Lehmann's bounds on two ¹A₁ levels of LiH₃⁴⁺ (60° rhombus, R = 1.5 bohr)

Two electrons move in the continuum around fixed nuclei: H(1), Li, H(2) and H(3) go round a rhombus of side R, whose angle at H(1) is 60°, where R = 1.5. In atomic units Ĥ = h₁ + h₂ + 1/r₁₂, with h = −∇²/2 − 1/r_H(1) − 3/r_Li − 1/r_H(2) − 1/r_H(3). Energies omit the nuclear repulsion, 2·1/1.5 + 3·3/1.5 + 1/2.598 ≈ 7.718. The point group is C2v, with H(1) at (0, 1.30, −0.25), Li at (0, 0, 0.50), H(2) at (0, −1.30, −0.25) and H(3) at (0, 0, −1.00). In the sector ¹A₁ (totally symmetric), the levels are E₀ ≤ E₁ ≤ …, with each multiplet counted once. Enclose the lowest few together.

Energy bounds are rounded outwards (lower ones and ρ down, upper ones up), and certified gaps are rounded up. The height above E₀ and its percentage come from the printed bounds.

The states of h below −0.87 are counted by the eigenvalues above 1 of its Birman–Schwinger kernel. Expanding that in 2024 Sturmians, with a bound on the rest, shows that eigenvalue number 30 is at most 0.977, so there are only 29: 12×a₁ + 7×b₂ + 7×b₁ + 3×a₂. Gaussian orbitals |i⟩ approximate those, and 3×a₁ + b₂ + b₁ more allow for correlation. Bounds on their residuals prove h ≥ Σ eᵢ|i⟩⟨i| − 0.87(1 − P), where P projects on all 34. These are the main ones used below, with their radius about the centre of charge, their mean inverse distance from each kind of centre (which shows where they sit) and their e:

orbital | √⟨r²⟩ | ⟨1/r_H(1)⟩ | ⟨1/r_Li⟩ | ⟨1/r_H(3)⟩ | e
1a₁ | 0.737 | 0.68 | 2.97 | 0.69 | −6.526
2a₁ | 1.25 | 0.78 | 0.95 | 1.26 | −3.638
3a₁ | 1.8 | 0.66 | 0.83 | 0.60 | −2.584
4a₁ | 1.9 | 0.63 | 0.68 | 0.77 | −2.158
5a₁ | 2.2 | 0.53 | 0.64 | 0.59 | −1.840
6a₁ | 2.6 | 0.43 | 0.50 | 0.55 | −1.702
7a₁ | 3.5 | 0.35 | 0.45 | 0.32 | −1.345

Without repulsion a configuration has its bare energy, the sum of its e. A state with an electron outside P is only known to lie above −6.526 − 0.87 = −7.396, a ceiling on every bound from these orbitals. Bazley's projection restores part of the repulsion: by Cauchy–Schwarz, 1/r₁₂ is at least the operator that is (Q r₁₂ Q)⁻¹ on a set Q of configurations and 0 elsewhere, so that replacement lowers every level.

Alone in Q, a configuration is lifted by 1/⟨r₁₂⟩, which is less than its true ⟨1/r₁₂⟩, while the others stay at their bare energies. The lowest few are:

sector | configuration | bare | ⟨r₁₂⟩ | bare + 1/⟨r₁₂⟩ | ⟨1/r₁₂⟩
¹A₁ | (1a₁)² | −6.526 − 6.526 = −13.052 | 0.7391 | −11.70 | 1.85
¹A₁ | 1a₁ 2a₁ | −6.526 − 3.638 = −10.164 | 1.440 | −9.47 | 0.944
¹A₁ | 1a₁ 3a₁ | −6.526 − 2.584 = −9.110 | 1.673 | −8.51 | 0.803
¹A₁ | 1a₁ 4a₁ | −6.526 − 2.158 = −8.684 | 1.858 | −8.15 | 0.686
¹A₁ | 1a₁ 5a₁ | −6.526 − 1.840 = −8.366 | 2.222 | −7.92 | 0.624
¹A₁ | 1a₁ 6a₁ | −6.526 − 1.702 = −8.228 | 2.531 | −7.83 | 0.492
¹A₁ | 1a₁ 7a₁ | −6.526 − 1.345 = −7.871 | 3.176 | −7.56 | 0.438

That projection supplies a ρ ≤ Eₙ. Take the lowest n Ritz functions ψ of K correlated Gaussians, with upper bounds λ and residuals r = (Ĥ − λ)ψ. If their matrix of (Ĥ − x)(Ĥ − ρ) has k negative eigenvalues, then at least k levels lie between x and ρ, so Eₙ₋ₖ > x. That is Lehmann's bound. Even with half its kinetic energy, h is certified to stay above −12. So with T the electrons' kinetic energy and any s > 0, Ĥ + c ≥ (T + s)/2 for c = 24 + s/2. Dividing the product by Ĥ + c gives a weighted bound, in which (ρ + c)μ takes the place of ‖r‖² when x is near λ, for a certified μ ≥ 2⟨r|(T + s)⁻¹|r⟩. For comparison, "one by one" estimates the gap from applying that to single functions from the top down, each taking as its ρ the better of the result for the level above and Bazley's bound on it.

¹A₁ has 15·16/2 (a₁⊗a₁) + 8·9/2 (b₂⊗b₂) + 8·9/2 (b₁⊗b₁) + 3·4/2 (a₂⊗a₂) = 198 configurations. With Q made from the lowest orbitals:

orbitals | size of Q | E₀ ≥ | E₁ ≥ | E₂ ≥
1 | 1 | −11.699 | −10.164 | −9.110
2 | 3 | −11.667 | −9.432 | −9.110
3 | 4 | −11.664 | −9.428 | −9.110
4 | 5 | −11.661 | −9.427 | −9.110
6 | 12 | −11.636 | −9.419 | −8.488
9 | 20 | −11.626 | −9.397 | −8.486
13 | 34 | −11.620 | −9.388 | −8.484
29 | 140 | −11.606 | −9.377 | −8.464
31 | 167 | −11.575 | −9.371 | −8.437
34 | 198 | −11.499 | −9.336 | −8.428

Take n = 2, ρ = −8.428, s = 5 and c = 26.5. In brackets is each Ritz value's gap to its weighted lower bound, with both rounded outwards:

K | λ₀ | λ₁ | seconds
8 | −11.298 (0.746) | −9.181 (2.724) | 0.2
16 | −11.345 (0.158) | −9.244 (0.936) | 0.5
32 | −11.353 (0.042) | −9.266 (0.214) | 1.3
64 | −11.3563 (0.0051) | −9.270 (0.038) | 4.0
128 | −11.35660 (0.00058) | −9.2713 (0.0040) | 14
256 | −11.356636 (0.000066) | −9.27138 (0.00047) | 55

At K = 256, the certified gaps compare with the estimates from the matrix's diagonal alone:

level | ‖r‖²/(ρ − λ) | unweighted gap | μ(ρ + c)/(ρ − λ) | weighted gap | one by one
E₀ | 0.612/2.928636 ≈ 0.21 | 0.22 | 1.05×10⁻⁵·18.072/2.928636 ≈ 6.5×10⁻⁵ | 0.000066 | 8.7×10⁻⁵
E₁ | 0.508/0.84338 ≈ 0.60 | 0.60 | 2.18×10⁻⁵·18.072/0.84338 ≈ 0.00047 | 0.00047 | 0.00047

level | leading configurations (uncertified) | best enclosure | height above E₀
E₀ | (1a₁)² 96% | [−11.356702, −11.356636] | —
E₁ | 1a₁ 2a₁ 94% | [−9.27185, −9.27138] | [2.084786, 2.085322] (±0.013%)